Energy bounds for the spin-½ XXZ chain with period-doubling bonds

An infinite chain has spins Sₙ of length ½ (ħ = 1). A bond of type A adds SˣₙSˣₙ₊₁ + SʸₙSʸₙ₊₁ + 0.5 SᶻₙSᶻₙ₊₁ to H, and one of type B adds −0.5 (SˣₙSˣₙ₊₁ + SʸₙSʸₙ₊₁) − 0.25 SᶻₙSᶻₙ₊₁. The letters are those of the infinite word that A → AB, B → AA generates. Bound the ground-state energy per site, e.

Bounds are rounded outwards (lower ones down, upper ones up). Gaps come from the printed bounds.

The word begins ABAAABABABAAABAAABAAABAB. The letter counts transform by [[1, 2], [1, 0]], with leading eigenvalue 2, so A and B have frequencies 2/3 and 1/3. Counting longer words in the substituted ones gives theirs likewise. Share each term equally among the windows of three spins that hold it. H is the sum of the windows' operators, so e is at least the mean of their lowest levels.

bonds | frequency | operator | lowest level
AA | 1/3 | 0.5 (Sˣ₁Sˣ₂ + Sʸ₁Sʸ₂) + 0.25 Sᶻ₁Sᶻ₂ + 0.5 (Sˣ₂Sˣ₃ + Sʸ₂Sʸ₃) + 0.25 Sᶻ₂Sᶻ₃ | −(1 + √33)/16 ≈ −0.42154
AB | 1/3 | 0.5 (Sˣ₁Sˣ₂ + Sʸ₁Sʸ₂) + 0.25 Sᶻ₁Sᶻ₂ − 0.25 (Sˣ₂Sˣ₃ + Sʸ₂Sʸ₃) − 0.125 Sᶻ₂Sᶻ₃ | −0.33121
BA | 1/3 | −0.25 (Sˣ₁Sˣ₂ + Sʸ₁Sʸ₂) − 0.125 Sᶻ₁Sᶻ₂ + 0.5 (Sˣ₂Sˣ₃ + Sʸ₂Sʸ₃) + 0.25 Sᶻ₂Sᶻ₃ | −0.33121

So e ≥ −0.3614.

On four spins equal shares give −0.3683. Shares may depend on the word, if they still add up along the chain. These optimized and rounded ones do better:

bonds | frequency | operator | lowest level
AAA | 1/6 | 0.25 (Sˣ₁Sˣ₂ + Sʸ₁Sʸ₂) + 0.25 Sᶻ₁Sᶻ₂ + 0.5 (Sˣ₂Sˣ₃ + Sʸ₂Sʸ₃) + 0.25 (Sˣ₃Sˣ₄ + Sʸ₃Sʸ₄) + 0.25 Sᶻ₃Sᶻ₄ | −0.4367
AAB | 1/6 | 0.25 (Sˣ₁Sˣ₂ + Sʸ₁Sʸ₂) + 0.25 Sᶻ₁Sᶻ₂ + 0.75 (Sˣ₂Sˣ₃ + Sʸ₂Sʸ₃) + 0.25 Sᶻ₂Sᶻ₃ − 0.25 (Sˣ₃Sˣ₄ + Sʸ₃Sʸ₄) | −(1 + √53)/16 ≈ −0.5175
ABA | 1/3 | 0 | 0
BAA | 1/6 | −0.25 (Sˣ₁Sˣ₂ + Sʸ₁Sʸ₂) − 0.25 Sᶻ₁Sᶻ₂ + 0.75 (Sˣ₂Sˣ₃ + Sʸ₂Sʸ₃) + 0.25 Sᶻ₂Sᶻ₃ + 0.25 (Sˣ₃Sˣ₄ + Sʸ₃Sʸ₄) + 0.25 Sᶻ₃Sᶻ₄ | −0.4974
BAB | 1/6 | −0.25 (Sˣ₁Sˣ₂ + Sʸ₁Sʸ₂) − 0.25 Sᶻ₁Sᶻ₂ + Sˣ₂Sˣ₃ + Sʸ₂Sʸ₃ + 0.5 Sᶻ₂Sᶻ₃ − 0.25 (Sˣ₃Sˣ₄ + Sʸ₃Sʸ₄) | −0.6624

So e ≥ −0.3524.

From above, cut the chain into blocks in symmetrized ground states, so that cut bonds average to zero. For example, open blocks have ground energies −0.625 for A, −0.188 for B, −1.356 for AAA, −0.991 for AAB, −1.271 for ABA and −0.750 for BAB. Optimized cuts give e ≤ −0.312 for blocks of up to 2 spins, −0.3318 for 4, −0.3333 for 6, −0.3347 for 8, −0.3349 for 10, −0.3357 for 12 and −0.3359 for 14. With up to six, the main blocks are ABAAA (38% of the spins), AAABA (37%) and AAA (17%). After 10 substitutions A and B become blocks of 1024 and 1024 spins that tile the chain with the frequencies of A and B. On them, matrix-product states of bond dimension 16 have energies of at most −345.74 and −345.74, so the mean energy over the mean length gives e ≤ −0.33763.

In the optimized lower bounds below, each window may pass to the next any operator on their common spins, which can beat the shares printed above. A gap is the distance to −0.33763, as a fraction of |e| ≈ 0.33763.

spins | words | equal shares | gap | optimized | gap | time
3 | 3 | −0.3614 | 7.0% | −0.3614 | 7.0% | 0.1 s
4 | 5 | −0.3683 | 9.1% | −0.352 | 4.3% | 0.3 s
5 | 6 | −0.351 | 4.0% | −0.3410 | 1.0% | 0.5 s
6 | 8 | −0.3521 | 4.3% | −0.3406 | 0.88% | 2 s
7 | 10 | −0.3464 | 2.6% | −0.33864 | 0.30% | 15 s

Hence −0.33864 ≤ e ≤ −0.33763. The lower bound comes from the optimized windows of seven spins in this table, by a separate certificate that is not printed.